Error bounds on the spatial extent of HOK

HOK is linear, in the order H–O–K along z. It has O–H = 0.96 Å and O–K = 2.19 Å. Ĥ is the Coulomb Hamiltonian of 6 electrons (22 more are frozen) in 11 orbitals: 8σ² 3π⁴ of Hartree–Fock (RHF) in def2-TZVP, and the span of their 8 most occupied MP2 natural virtuals. Its rounded integrals define a finite-basis problem, not the continuum one. Energies are in mEh, with totals counted from E(RHF) = −674.637 Eh. The Fock levels are 8σ −468 (78% on O), 3π −323 (99% on O), 9σ 911, 4π 915, 10σ 1495, 5π 1919 and 1δ 2270. Percentages are uncertified weights of orbitals on atoms and, below, of vectors in excitations i → a of the RHF determinant (only the largest are listed).

ψ is the lowest of 2345 ¹A₁ states (in C₂v), and A is the spatial extent, Σr² over the 6 active electrons, about the centre of nuclear charge (in a₀²). Operators are projected on these states. Enclose ⟨A⟩ in ψ from the means E, a and standard deviations σ, Δ of Ĥ, A in trial states φ: configuration interaction truncated by excitation rank. A sharp floor under the second level may be used. Bounds are rounded outwards. Widths are taken from the printed bounds; other table entries, intermediate steps and diagnostics use unrounded values.

As an exception, ratios quoted in the text come from the printed numbers. Bounds on sin θ and the margin after ± are rounded up, and the worst-case cos θ down.

The one-electron matrix of A has the rounded eigenvalues 6.4, 6.93 (×2), 9.74 (×2), 10.48, 11.09 (×2), 16.81 (×2), 20.43. Filling the unrounded ones from either end with 3 pairs gives A₋ = 40.5 ≤ A ≤ A₊ = 108.1. Shell by shell, RHF gives 2×11.512 (8σ) + 4×10.457 (3π) ≈ 64.85. The determinant's Δ² = 2×5.94² (8σ → 9σ) + 4×3.57² (3π → 5π) + 4×2.83² (3π → 4π) + 2×2.50² (8σ → 10σ) ≈ 12.9², and its σ² = 714² is 21% 3π² → 4π², 17% 8σ 3π → 9σ 4π and 15% 3π² → 1δ². The second ¹A₁ level (97% 3π → 4π), rounded down, is β = 661. A verified Cholesky factorization of Ĥ − β plus a rank-one term proves that only ψ lies below it (this step needs the whole matrix, and is not timed below).

Write ψ = φ cos θ + χ sin θ, with χ ⊥ φ. Any admixture of levels above β adds to the spread of φ's energy, so (Temple, Eckart) tan θ ≤ σ/(β − E), which for CISD is 174.0/(661 + 147.7): at worst, sin θ = 0.2104 and cos θ = 0.9776. If B ⪰ 0 has mean b in φ, Cauchy–Schwarz gives ⟨B⟩ ≥ ⟨ψ|B|φ⟩²/b ≥ (b cos θ − Δ sin θ)²/b for a positive bracket (Weinhold). Here a = 65.03 and Δ = 11.02. For B = A − 40.5 the bracket is 24.53×0.9776 − 11.02×0.2104 = 21.66, so ⟨A⟩ ≥ 40.5 + 21.66²/24.53 ≈ 59.6. For B = 108.1 − A the bracket is 43.07×0.9776 − 11.02×0.2104 = 39.79, so ⟨A⟩ ≤ 108.1 − 39.79²/43.07 ≈ 71.4. Without Δ, the bound a ± (A₊ − A₋) sin θ = 65.03 ± 14.3 is 2.4 times as wide.

The same steps for each trial state, with the milliseconds taken to find it, give:
φ | dimension | ms | E | σ | a | Δ | sin θ ≤ | lower | upper
RHF | 1 | <0.1 | 0.0 | 714 | 64.85 | 12.9 | 0.735 | 42.5 | 99.0
CISD | 93 | 0.6 | −147.7 | 174 | 65.03 | 11.0 | 0.211 | 59.6 | 71.4
CISDT | 446 | 11 | −147.9 | 171 | 65.00 | 11.0 | 0.207 | 59.7 | 71.2
CISDTQ | 1265 | 250 | −153.4 | 19.7 | 65.04 | 10.9 | 0.0243 | 64.5 | 65.6
CISDTQ5 | 2027 | 1400 | −153.4 | 17.1 | 65.04 | 10.9 | 0.0210 | 64.57 | 65.51

Every interval contains the RHF value, 64.851, so the direction of the correlation shift is not decided. The width at CISDTQ5 is 5.1 times 0.185, the distance from RHF's 64.851 to the uncertified true 65.036.

Diagonalization (uncertified) gives E₀ = −153.44 and ⟨A⟩ = 65.036, and locates the slack. For some of the trial states, the table compares the bound on sin θ that an exact E₀ would allow with the true value, and then shows what the error χ is made of and how much it changes ⟨A⟩:
φ | E − E₀ | Eckart's √((E − E₀)/(β − E₀)) | true sin θ | χ | unsigned cosine of χ and (A − a)φ | linear term, sin 2θ ⟨χ, Aφ⟩ | ⟨A⟩ − a
CISD | 5.8 | 0.085 | 0.035 | 88% quadruples | 0.0069 | −0.0054 | 0.0089
CISDT | 5.5 | 0.083 | 0.035 | 92% quadruples | 0.033 | 0.025 | 0.037
CISDTQ | 0.060 | 0.0087 | 0.0032 | 73% 6-fold excitations | 0.025 | −0.0017 | −0.0015
CISDTQ5 | 0.045 | 0.0075 | 0.0027 | 99% 6-fold excitations | 0.012 | 0.00068 | 0.00081

At CISDT, the bound on sin θ is 5.9 times the truth: it allows for an error only 814 above E₀, while the root-mean-square excitation is 4950. For CISDT, (A − a)φ is 92% singles and χ mainly quadruples, and taking the two as parallel overstates the linear term 30-fold.

With CISDTQ5's sin θ ≤ 0.0210, other observables are bounded too:
observable | range | RHF | a | Δ | lower | upper
inverse-distance sum at K, Σ1/r over the active electrons, with r measured from the K nucleus (in a₀⁻¹) | [1.173, 1.838] | 1.4989 | 1.4977 | 0.114 | 1.4927 | 1.5027
H–O midpoint density, the density of all electrons halfway between those nuclei (in a₀⁻³) | [0.285, 0.988] | 0.544 | 0.543 | 0.233 | 0.533 | 0.554

Varying O–K, with new orbitals, CISDTQ5 gives:
O–K | β − E | σ | sin θ ≤ | range | a | Δ | lower | upper
1.90 Å | 846 | 15.7 | 0.0186 | [31.3, 93.7] | 52.74 | 9.89 | 52.36 | 53.12
2.19 Å | 814 | 17.1 | 0.0210 | [40.5, 108.1] | 65.04 | 10.9 | 64.57 | 65.51
2.60 Å | 799 | 17.7 | 0.0222 | [56.1, 131.2] | 84.5 | 12.3 | 83.9 | 85.2
3.00 Å | 803 | 17.8 | 0.0222 | [74.5, 157.6] | 106.7 | 13.8 | 106.0 | 107.4
3.50 Å | 824 | 17.8 | 0.0217 | [101.6, 196.1] | 138.9 | 15.8 | 138.2 | 139.7

So ⟨A⟩ rises at each step from 1.90 Å to 3.50 Å.